Lower bounds from smaller clusters, for charges (+3, +3, −2, −2) of masses (1.5, 1, 1, 1) in a plane

Four point charges move in a continuous plane, with H = Σ pᵢ²/2mᵢ + Σᵢ<ⱼ qᵢqⱼ/rᵢⱼ and ħ = 1. Particles 1 to 4 have charges +3, +3, −2, −2 and masses 1.5, 1, 1, 1. E is the bottom of the spectrum, at zero total momentum, with identical particles symmetric in space. Labels such as 13 name groups of particles. Bound E by splitting H.

Bounds are rounded outwards (lower ones down, upper ones up). Gaps, and percentages of them, come from the printed numbers.

If H is split into pieces, E is at least the sum of their ground energies. An attraction −g/r with kinetic energy νk²/2, where the momentum k is conjugate to the separation, has the ground energy −2g²/ν. An isolated pair has ν = 1/mᵢ + 1/mⱼ:
attracting pairs | g | ν | energy alone
13, 14 | 6 | 5/3 | −43.2
23, 24 | 6 | 2 | −36

Drop the repulsions (12, 34) and divide each particle's kinetic energy equally among its attractions. Rounded down, the pairs get ν₁₃ = ν₁₄ = 5/6; ν₂₃ = ν₂₄ = 1, so E ≥ −2[2 × 36/(5/6) + 2 × 36/1] = −316.80. Better, particle 1 gives 0.5 to 13 and 0.5 to 14; 2 gives 0.5 to 23 and 0.5 to 24; 3 gives 0.58 to 13 and 0.42 to 23; 4 gives 0.58 to 14 and 0.42 to 24. Then ν₁₃ = ν₁₄ = 0.9133; ν₂₃ = ν₂₄ = 0.92, and E ≥ −2[2 × 36/0.9133 + 2 × 36/0.92] ≥ −314.20.

At zero total momentum p₁ can be eliminated, and any combination Σcₙpₙ with cⱼ − cᵢ = 1 (and c₁ = 0) is conjugate to the separation of i and j. A semidefinite program picks
k₁₃ = 0.517p₂ + p₃ + 0.331p₄, ν₁₃ = 1.267
k₁₄ = 0.517p₂ + 0.331p₃ + p₄, ν₁₄ = 1.267
k₂₃ = −0.597p₂ + 0.403p₃ − 0.155p₄, ν₂₃ = 1.387
k₂₄ = −0.597p₂ − 0.155p₃ + 0.403p₄, ν₂₄ = 1.387
To three decimals, Σνk² is 1.666p₂² + 1.664p₃² + 1.664p₄² + 1.333p₂·p₃ + 1.333p₂·p₄ + 1.331p₃·p₄, and twice the kinetic energy is 1.667p₂² + 1.667p₃² + 1.667p₄² + 1.333p₂·p₃ + 1.333p₂·p₄ + 1.333p₃·p₄. Unrounded, the latter minus the former is positive semidefinite. So E ≥ −2[2 × 36/1.267 + 2 × 36/1.387] ≥ −217.48.

A triple can also keep part of a repulsion. Each takes a positive part of the kinetic form, which fixes its three ν (rounded here, with their shares of the isolated values; the rest of each is spent in triples that lack that pair). Its energy is at least inf (hφ)/φ for its Hamiltonian h and any φ > 0 (Barta). Here log φ is a polynomial of 255 terms in compactified distances, and Bernstein expansions verify the infimum. With optimized shares:
134: potential −2.52/r₁₃ − 2.52/r₁₄ + 2.72/r₃₄, with ν₁₃ = 0.6850 (41%), ν₁₄ = 0.6850 (41%), ν₃₄ = 0.1467 (7.3%). Its pair 13 alone would have −18.54, and the triple is above −21.473.
234: potential −1.38/r₂₃ − 1.38/r₂₄ + 1.28/r₃₄, with ν₂₃ = 0.4628 (23%), ν₂₄ = 0.4628 (23%), ν₃₄ = 0.0612 (3.1%). Its pair 23 alone would have −8.230, and the triple is above −10.679.
123 (and likewise 124): potential −3.48/r₁₃ − 4.62/r₂₃ + 4.5/r₁₂, with ν₁₃ = 0.9206 (55%), ν₂₃ = 1.3788 (69%), ν₁₂ = 0.2964 (18%). Its pair 23 alone would have −30.96, and the triple is above −32.622.
So E ≥ −21.473 − 10.679 − 2 × 32.622 ≥ −97.40.

From above, 200 correlated Gaussians give E ≤ −83.06, in ball arithmetic. Relative to that energy:
pieces | E ≥ | gap | seconds
pairs, equal shares | −316.80 | 281% | –
pairs, tuned shares | −314.20 | 278% | –
pairs, mixed momenta | −217.48 | 162% | 0.03
triples | −97.40 | 17% | 200
Thus −97.40 ≤ E ≤ −83.06, from the row for triples. Triples close 89% of the gap that pairs leave.

The rest is uncertified. The triples' own trial energies add up to −96.12, so up to about 8.9% of their gap comes from bounding them, and the rest from the splitting. With the repulsions dropped, the best triples would give about −209. In the Gaussian state the repulsion is 41.2 (12) and 23.1 (34), or 48% of the pairs' gap of 134.42. Each triple's mean in that state exceeds its bound. The last column is the loss, relative to |E|, of the best splitting without that triple and its copies.
triple | mean | excess, over all copies | loss without it
134 | −17.314 | 4.159 | 8.3%
234 | −7.729 | 2.950 | 2.2%
123 (×2) | −29.010 | 7.224 | 82%

The relaxations' optimal ⟨1/r⟩, beside the Gaussian state's:
pairs | coupling | pairs' optimum | triples' optimum | Gaussians
12 | +9 | dropped | 4.4 | 4.58
13, 14 | −6 | 18.9 | 11 | 10.5
23, 24 | −6 | 17.3 | 9.9 | 8.69
34 | +4 | dropped | 4.7 | 5.78